Young-diagram inequalities for the SU(4) J₂–J₃ chain

For each n ∈ ℤ, the site aₙ has four states (colours), P swaps two sites, and

H = Σₙ [P(aₙ, aₙ₊₂) + P(aₙ, aₙ₊₃)].

Bound the ground-state energy per site, e, in exact rationals.

Bounds are rounded outwards (lower ones down, upper ones up), but values after ≈ are rounded to the nearest. The gap and percentages come from the printed bounds.

Averaged over n, let x = ⟨P(aₙ, aₙ₊₂)⟩ and y = ⟨P(aₙ, aₙ₊₃)⟩, so that e = x + y. A block here is two groups of sites, with one coupling inside each and one between them. The sum P(A) of all swaps in a group equals Σ(column − row) over the boxes of its Young diagram, which has at most four rows and is written by row lengths. The swaps across are P(A; B) = P(A ∪ B) − P(A) − P(B), and α⊗β → γ gives the diagrams of A, B and A ∪ B. A block's lowest level is a linear inequality on the means, and a linear program combines these.

Single bonds give x ≥ −1 and y ≥ −1, so e ≥ −1 − 1 = −2. Such blocks of three or four gain nothing in x and y alone.

Blocks of five sites:
- P(a₁, a₂, a₆, a₇; a₄) is least for [211]⊗[1] → [2111], at −5 + 2 = −3, so x + y ≥ −3/2 (the last optimum had −2).
Then e = (x + y) ≥ −3/2 = −1.5. An optimal point is x = −1, y = −1/2. Such blocks of six gain nothing in x and y alone.

Bring in the uncoupled p = ⟨P(aₙ, aₙ₊₁)⟩ and q = ⟨P(aₙ, aₙ₊₆)⟩, which must cancel in the end:
- 2P(a₁, a₂; a₄) − P(a₁, a₂) is least for [11]⊗[1] → [111], at 2(−3 + 1) − (−1) = −3, tied with [2]⊗[1] → [21], so 2x + 2y − p ≥ −3.
- 2P(a₁, a₂, a₆; a₃, a₄) − P(a₃, a₄) is least for [111]⊗[2] → [2111], at 2(−5 + 3 − 1) − 1 = −7, tied with [21]⊗[11] → [2111] and [21]⊗[2] → [221], so 6x + 4y + p ≥ −7.
- P(a₂, a₃, a₄, a₇; a₁, a₅) is least for [211]⊗[2] → [2211], at −5 + 2 − 1 = −4, tied with [22]⊗[11] → [2211], [22]⊗[2] → [222] and [31]⊗[11] → [3111], so 3x + 2y + 2p + q ≥ −4.
- 2P(a₁, a₇; a₄) − P(a₁, a₇) is least for [11]⊗[1] → [111], at 2(−3 + 1) − (−1) = −3, tied with [2]⊗[1] → [21], so 4y − q ≥ −3.
Then e = (7/38)(2x + 2y − p) + (3/38)(6x + 4y + p) + (1/19)(3x + 2y + 2p + q) + (1/19)(4y − q) ≥ −21/38 − 21/38 − 4/19 − 3/19 = −28/19 ≈ −1.4737. An optimal point is x = −11/19, y = −17/19, p = 1/19, q = −11/19.

Bring in the uncoupled r = ⟨P(aₙ, aₙ₊₄)⟩ and t = ⟨P(aₙ, aₙ₊₅)⟩, which must cancel in the end:
- 4P(a₁, a₂, a₄, a₅; a₇) − P(a₁, a₂, a₄, a₅) is least for [211]⊗[1] → [2111], at 4(−5 + 2) − (−2) = −10, tied with [31]⊗[1] → [311] and [4]⊗[1] → [41], so 3x + 2y − 2p + 4q − r + 4t ≥ −10.
- 4P(a₁, a₂, a₆, a₇; a₄) − P(a₁, a₂, a₆, a₇) is least for [211]⊗[1] → [2111], at 4(−5 + 2) − (−2) = −10, tied with [31]⊗[1] → [311] and [4]⊗[1] → [41], so 8x + 8y − 2p − q − r − 2t ≥ −10.
- P(a₁, a₂, a₃, a₄, a₆, a₇) is least in [2211], at −1 − 2 − 3 + 1 = −5, so 3x + 3y + 4p + q + 2r + 2t ≥ −5.
- 2P(a₁, a₃; a₆) − P(a₁, a₃) is least for [11]⊗[1] → [111], at 2(−3 + 1) − (−1) = −3, tied with [2]⊗[1] → [21], so −x + 2y + 2t ≥ −3.
- 2P(a₁, a₅; a₃) − P(a₁, a₅) is least for [11]⊗[1] → [111], at 2(−3 + 1) − (−1) = −3, tied with [2]⊗[1] → [21], so 4x − r ≥ −3.
Then e = (10/447)(2x + 2y − p) + (4/447)(3x + 2y − 2p + 4q − r + 4t) + (41/447)(8x + 8y − 2p − q − r − 2t) + (25/447)(3x + 3y + 4p + q + 2r + 2t) + (8/447)(−x + 2y + 2t) + (5/447)(4x − r) ≥ −10/149 − 40/447 − 410/447 − 125/447 − 8/149 − 5/149 = −644/447 ≈ −1.4407. An optimal point is x = −89/149, y = −377/447, p = 53/447, q = −69/149, r = 91/149, t = −427/447.

All two-group blocks of up to six among seven consecutive sites, with 6 unknowns, stay at −644/447. The uncoupled p, q, r and t were picked with hindsight, by trying subsets of the means in this program's certificate.

From above, take products of antisymmetrized blocks. A swap is −1 inside one, and between blocks its mean is the chance of equal colours. Periods of 1, 2, 3 and 4 sites were searched.
- Single sites, repeated every four sites: give colour 1 to a₁, colour 2 to a₂, colour 3 to a₃ and colour 4 to a₄. Then x = 0 and y = 0, so e ≤ 0.
- Pairs, repeated every four sites: antisymmetrize a₁a₄ in colours {1, 2} and a₃a₆ in colours {3, 4}. Then x = 0 and y = (−2×1 + 2×0)/4 = −1/2, so e ≤ −1/2 = −0.5.
- Up to four sites, repeated every four sites: antisymmetrize a₁a₃a₄a₆ in a singlet. Then x = (−2×1 + 2×1/4)/4 = −3/8 and y = (−2×1 + 2×1/4)/4 = −3/8, so e ≤ −3/4 = −0.75.

Numerically, weighted clusters of 8 sites certify e ≥ −1.349 (2 s), and a matrix-product state of bond dimension 32 certifies e ≤ −0.919 (4 s). The gap between the rational bounds −644/447 and −3/4 is 0.691, about 49% of the best upper bound's depth below the infinite-temperature energy of 0.5.

The matrix-product state has x = −0.504, y = −0.415, p = 0.122, q = 0.159, r = 0.226 and t = 0.016 (uncertified).

With coupling J on the y bonds, e = x + Jy. Leaving out the uncoupled pairs, the inequalities above give:

J | optimal x, y | e ≥
0 to 1 | −1, −1/2 | −1 − (1/2)J
1 to 4 | −1/2, −1 | −1/2 − J